A local energy with a node for an inverse-square-plus-quartic potential in two dimensions

(a) A particle in two dimensions has H = −∇² + V with V = 2r⁴ + 4/r² (ħ²/2m = 1). E₀ < E₁ < … are its levels among radial states. Bound the excited level E₁.
(b) A particle in two dimensions has H = −∇² + V with V = 2r⁴ + 8/r² (ħ²/2m = 1). E₀ < E₁ < … are its levels with angular momentum ℓ = 1. Bound the excited level E₁.
(c) A particle in two dimensions has H = −∇² + V with V = 2r⁴ + 16/r² (ħ²/2m = 1). E₀ < E₁ < … are its levels with angular momentum ℓ = 3. Bound the excited level E₁.

Bounds are rounded outwards (lower ones down, upper ones up). Gaps and percentages come from the rounded numbers as printed.

(a) Here ∇²ψ = ψ″ + ψ′/r, with weight r.

Let ξ = P exp(−∫W dr) have one node. States that vanish at ξ's node form a subspace of codimension one, on which Barta's argument works on each side, so E₁ ≥ inf U with U = Hξ/ξ = V + div W − W² + (2WP′ − ∇²P)/P and div W = W′ + W/r. W is chosen to cancel the pole, and primes mean d/dr.

Take P = r² − 1 and W = r. Then
  2WP′ − ∇²P = 4r² − 4 = 4(r² − 1)
  V + div W − W² = 2r⁴ − r² + 2 + 4/r²
  U = 2r⁴ − r² + 6 + 4/r²
  r²(U − 87/8) = 2r⁶ − r⁴ − 39r²/8 + 4 = 2r²(r² − 5/4)² + 4(r² − 1)² ≥ 0
so E₁ ≥ 87/8 > 10.87.

Take P = r² − 1 and W = 3r − 2/r. Then
  2WP′ − ∇²P = 12r² − 12 = 12(r² − 1)
  V + div W − W² = 2r⁴ − 9r² + 18
  U = 2r⁴ − 9r² + 30
  U − 159/8 = 2r⁴ − 9r² + 81/8 = 2(r² − 9/4)² ≥ 0
so E₁ ≥ 159/8 > 19.87.

Upper bound. The eigenvalues of H on any two-dimensional subspace, its Ritz values, lie above E₀ and E₁ in turn. Take φ = r^(5/2) e^(−3r²/2) and the orthogonal χ = (r² − 7/6)φ. Matrix elements are taken as (g, Hh) = ∫(g′h′ + Vgh). Averaging over the normalized φ², ⟨rⁿ⁺²⟩/⟨rⁿ⟩ = (n + 7)/6, so ⟨1/r²⟩ = 6/5, ⟨r²⟩ = 7/6, ⟨r⁴⟩ = 7/4, ⟨r⁶⟩ = 77/24 and ⟨r⁸⟩ = 1001/144. Then
  (φ, Hφ) = ⟨2r⁴ + 9r² − 15 + 41/(4r²)⟩ = 7/2 + 21/2 − 15 + 123/10 = 113/10
  (φ, Hχ) = ⟨2r⁶ + 20r⁴/3 − 63r²/2 + 131/4 − 287/(24r²)⟩ = 77/12 + 35/3 − 147/4 + 131/4 − 287/20 = −4/15
  (χ, Hχ) = ⟨2r⁸ + 13r⁶/3 − 815r⁴/18 + 171r²/2 − 56 + 2009/(144r²)⟩ = 1001/72 + 1001/72 − 5705/72 + 399/4 − 56 + 2009/120 = 1631/180
  ‖χ‖² = ⟨r⁴ − 7r²/3 + 49/36⟩ = 7/4 − 49/18 + 49/36 = 7/18
The Ritz values solve (E − 113/10)(E − 233/10) = 32/175, so E₀ ≤ 173/10 − √(6² + 32/175) < 11.29 and E₁ ≤ 173/10 + √(6² + 32/175) < 23.32.

So 19.87 ≤ E₁ ≤ 23.32, a gap of 29% of the spacing E₁ − E₀ (11.8). Numerically (uncertified) E₁ ≈ 23.069. On the same scale the lower bounds 10.87 and 19.87 miss it by 103% and 27%, and the upper by 2.1%.

(b) Writing ψ = re^(iθ)f(r) makes f a radial function in 4 dimensions, with ∇²f = f″ + 3f′/r and weight r³.

States that vanish at ξ's node form a subspace of codimension one, on which Barta's argument works on each side, so E₁ ≥ inf U with U = Hξ/ξ = V + div W − W² + (2WP′ − ∇²P)/P and div W = W′ + 3W/r.

Take P = r² − 1 and W = 2r. Then
  2WP′ − ∇²P = 8r² − 8 = 8(r² − 1)
  V + div W − W² = 2r⁴ − 4r² + 8 + 8/r²
  U = 2r⁴ − 4r² + 16 + 8/r²
  r²(U − 39/2) = 2r⁶ − 4r⁴ − 7r²/2 + 8 = 2r²(r² − 3/2)² + 2(r² − 2)² ≥ 0
so E₁ ≥ 39/2 = 19.5.

Take P = r² − 4/3 and W = 3r − 2/r. Then
  2WP′ − ∇²P = 12r² − 16 = 12(r² − 4/3)
  V + div W − W² = 2r⁴ − 9r² + 24
  U = 2r⁴ − 9r² + 36
  U − 207/8 = 2r⁴ − 9r² + 81/8 = 2(r² − 9/4)² ≥ 0
so E₁ ≥ 207/8 > 25.8.

Upper bound. Take φ = r³ e^(−7r²/4) and the orthogonal χ = (r² − 10/7)φ. Averaging over the normalized φ², ⟨rⁿ⁺²⟩/⟨rⁿ⟩ = (n + 10)/7, so ⟨1/r²⟩ = 7/8, ⟨r²⟩ = 10/7, ⟨r⁴⟩ = 120/49, ⟨r⁶⟩ = 240/49 and ⟨r⁸⟩ = 3840/343. Then
  (φ, Hφ) = ⟨2r⁴ + 49r²/4 − 21 + 17/r²⟩ = 240/49 + 35/2 − 21 + 119/8 = 6379/392
  (φ, Hχ) = ⟨2r⁶ + 263r⁴/28 − 91r²/2 + 53 − 170/(7r²)⟩ = 480/49 + 7890/343 − 65 + 53 − 85/4 = −619/1372
  (χ, Hχ) = ⟨2r⁸ + 183r⁶/28 − 3230r⁴/49 + 138r² − 760/7 + 1700/(49r²)⟩ = 7680/343 + 10980/343 − 387600/2401 + 1380/7 − 760/7 + 425/14 = 57135/4802
  ‖χ‖² = ⟨r⁴ − 20r²/7 + 100/49⟩ = 120/49 − 200/49 + 100/49 = 20/49
The Ritz values solve (E − 6379/392)(E − 11427/392) = 383161/768320, so E₀ ≤ 8903/392 − √((631/98)² + 383161/768320) < 16.3 and E₁ ≤ 8903/392 + √((631/98)² + 383161/768320) < 29.2.

So 25.8 ≤ E₁ ≤ 29.2, a gap of 27% of the spacing E₁ − E₀ (12.8). Numerically (uncertified) E₁ ≈ 29.02. On the same scale the lower bounds 19.5 and 25.8 miss it by 74% and 25%, and the upper by 1.4%.

(c) Writing ψ = r³e^(3iθ)f(r) makes f a radial function in 8 dimensions, with ∇²f = f″ + 7f′/r and weight r⁷.

States that vanish at ξ's node form a subspace of codimension one, on which Barta's argument works on each side, so E₁ ≥ inf U with U = Hξ/ξ = V + div W − W² + (2WP′ − ∇²P)/P and div W = W′ + 7W/r.

Take P = r² − 2 and W = 2r. Then
  2WP′ − ∇²P = 8r² − 16 = 8(r² − 2)
  V + div W − W² = 2r⁴ − 4r² + 16 + 16/r²
  U = 2r⁴ − 4r² + 24 + 16/r²
  r²(U − 32) = 2r⁶ − 4r⁴ − 8r² + 16 = (r² − 2)²(2r² + 4) ≥ 0
so E₁ ≥ 32.

Take P = r² − 2 and W = 3r − 2/r. Then
  2WP′ − ∇²P = 12r² − 24 = 12(r² − 2)
  V + div W − W² = 2r⁴ − 9r² + 36
  U = 2r⁴ − 9r² + 48
  U − 303/8 = 2r⁴ − 9r² + 81/8 = 2(r² − 9/4)² ≥ 0
so E₁ ≥ 303/8 > 37.87.

Upper bound. Take φ = r^(7/2) e^(−2r²) and the orthogonal χ = (r² − 15/8)φ. Averaging over the normalized φ², ⟨rⁿ⁺²⟩/⟨rⁿ⟩ = (n + 15)/8, so ⟨1/r²⟩ = 8/13, ⟨r²⟩ = 15/8, ⟨r⁴⟩ = 255/64, ⟨r⁶⟩ = 4845/512 and ⟨r⁸⟩ = 101745/4096. Then
  (φ, Hφ) = ⟨2r⁴ + 16r² − 28 + 113/(4r²)⟩ = 255/32 + 30 − 28 + 226/13 = 11379/416
  (φ, Hχ) = ⟨2r⁶ + 49r⁴/4 − 66r² + 351/4 − 1695/(32r²)⟩ = 4845/256 + 12495/256 − 495/4 + 351/4 − 1695/52 = −717/832
  (χ, Hχ) = ⟨2r⁸ + 17r⁶/2 − 3103r⁴/32 + 475r²/2 − 1845/8 + 25425/(256r²)⟩ = 101745/2048 + 82365/1024 − 791265/2048 + 7125/16 − 1845/8 + 25425/416 = 260385/13312
  ‖χ‖² = ⟨r⁴ − 15r²/4 + 225/64⟩ = 255/64 − 225/32 + 225/64 = 15/32
The Ritz values solve (E − 11379/416)(E − 17359/416) = 171363/108160, so E₀ ≤ 14369/416 − √((115/16)² + 171363/108160) < 27.25 and E₁ ≤ 14369/416 + √((115/16)² + 171363/108160) < 41.84.

So 37.87 ≤ E₁ ≤ 41.84, a gap of 27% of the spacing E₁ − E₀ (14.5). Numerically (uncertified) E₁ ≈ 41.699. On the same scale the lower bounds 32.00 and 37.87 miss it by 67% and 26%, and the upper by 0.97%.